Enclosing the natural occupation numbers of H₃S⁺

H₃S⁺ has three equal bonds from S, spaced evenly about the z axis at the polar angle ∠HSz, one of them in the yz plane. It has S–H = 1.37 Å and ∠HSz = 58°. Ĥ is the Coulomb Hamiltonian of 8 electrons (10 more are frozen) in 7 orbitals: 4a₁² 2e⁴ 5a₁² of Hartree–Fock (RHF) in cc-pVDZ, and the 3 virtual combinations closest to the STO-3G space. Its rounded integrals define a finite-basis problem, not the continuum one. Energies are in mEh, with totals counted from E(RHF) = −398.973 Eh. The Fock levels are 4a₁ −1334 (72% on S), 2e −895 (53% on S), 5a₁ −785 (87% on S), 3e 56 (53% on H) and 6a₁ 153 (59% on H). Percentages are uncertified weights of orbitals on sets of like atoms and, below, of vectors in excitations i → a of the RHF determinant (only the largest are listed).

ψ is the lowest of 260 ¹A′ states (in Cs), and n₁ ≥ … ≥ n₇ are the eigenvalues of its spin-summed one-electron density matrix. Given sharp floors L under its energy and β under the next level, bound them from the energies E and occupations of trial states φ: Ritz vectors in the Hartree–Fock determinant's Krylov spaces. Bounds are rounded outwards. Widths are taken from the printed bounds; other table entries, intermediate steps and diagnostics use unrounded values.

As an exception, sums of occupations come from their rounded bounds. The margin (±) from Weyl's inequality is rounded up.

The second ¹A′ level (87% 5a₁ → 3e), rounded down, is β = 447. A verified Cholesky factorization of Ĥ − β plus a rank-one term proves that only ψ lies below it (this step needs the whole matrix, and is not timed below). A converged Temple bound gives L ≈ −52.4644. By Eckart, the angle between φ and ψ has sin²θ ≤ (E − L)/(β − L). Half of any orbital's occupation is a probability, sin²α, and no measurement separates two states by more than their angle, so α moves by at most θ. By min–max this holds for each n_k.

Krylov 2 lies 4.3039 above L, so θ ≤ arcsin √(4.3039/499.464) ≈ 0.09297. Its n₅ = 0.0209 has α = 0.1025, so ψ's lies between 2 sin²(0.1025 − θ) and 2 sin²(0.1025 + θ), in [0.0001, 0.0755]. Its n₄ = 1.9804 has α = 1.4717, so ψ's lies between 2 sin²(1.4717 − θ) and 2 sin²(1.4717 + θ), in [1.927, 2]. Weyl's inequality with the trace distance gives only n₅ = 0.0209 ± 0.186, which does not even prove it positive. The last column divides by the uncertified true n₅ = 0.0285.
φ | dimension | ms to find φ | E − L | θ ≤ | true θ (uncertified) | n₄ of φ | of ψ | n₅ of φ | of ψ | width/n₅
RHF | 1 | <0.1 | 52.5 | 0.331 | 0.20 | 2 | [1.789, 2] | 0 | [0, 0.211] | 7.4
Krylov 2 | 2 | 0.6 | 4.30 | 0.0930 | 0.054 | 1.9804 | [1.927, 2] | 0.0209 | [0.0001, 0.0755] | 2.6
Krylov 4 | 4 | 1 | 0.127 | 0.0160 | 0.012 | 1.9724 | [1.964, 1.980] | 0.0281 | [0.021, 0.037] | 0.56
Krylov 6 | 6 | 1 | 0.0127 | 0.00504 | 0.0038 | 1.9724 | [1.9699, 1.9747] | 0.0285 | [0.0261, 0.0310] | 0.17
Krylov 8 | 8 | 2 | 0.000655 | 0.00115 | 0.00081 | 1.9725 | [1.9719, 1.9730] | 0.0285 | [0.0279, 0.0291] | 0.042

With Krylov 8's θ ≤ 0.00115:
occupation | φ's natural orbital | in φ | α | in ψ
n₁ | 71% 4a₁ | 1.9960 | 1.5261 | [1.99580, 1.99622]
n₂ | 71% 5a₁ | 1.9804 | 1.4715 | [1.97989, 1.98080]
n₃, n₄ | 100% 2e | 1.9725 | 1.4532 | [1.9719, 1.9730]
n₅, n₆ | 100% 3e | 0.0285 | 0.1196 | [0.0279, 0.0291]
n₇ | 100% 6a₁ | 0.0218 | 0.1045 | [0.02127, 0.02223]

The weak occupations, from n₅ on, add up to [0.0770, 0.0805], while 8 less the others gives [0.0769, 0.0806]. Between 0.02 and 1.98, a common rule for choosing active orbitals, lie n₃ to n₇, and n₂ remains undecided. Lowering L by 0.1 would widen n₅ to [0.022, 0.036], by 1 to [0.011, 0.054] and by 10 to [0, 0.133].

Varying S–H, with new orbitals, Krylov 8 gives:
S–H | E − L | β − L | θ ≤ | n₄ of φ | of ψ | n₅ of φ | of ψ
1.20 Å | 0.000202 | 594 | 0.000583 | 1.9826 (2e) | [1.98239, 1.98283] | 0.0190 (3e) | [0.01880, 0.01927]
1.37 Å | 0.000655 | 499 | 0.00115 | 1.9725 (2e) | [1.9719, 1.9730] | 0.0285 (3e) | [0.0279, 0.0291]
1.60 Å | 0.00318 | 385 | 0.00288 | 1.9505 (2e) | [1.9486, 1.9523] | 0.0493 (3e) | [0.0475, 0.0511]
1.80 Å | 0.0107 | 302 | 0.00597 | 1.9215 (2e) | [1.9168, 1.9261] | 0.0770 (3e) | [0.0724, 0.0817]
2.20 Å | 0.140 | 179 | 0.0280 | 1.8326 (2e) | [1.800, 1.863] | 0.1643 (3e) | [0.134, 0.197]

So n₅ rises at each step from 1.20 Å to 2.20 Å.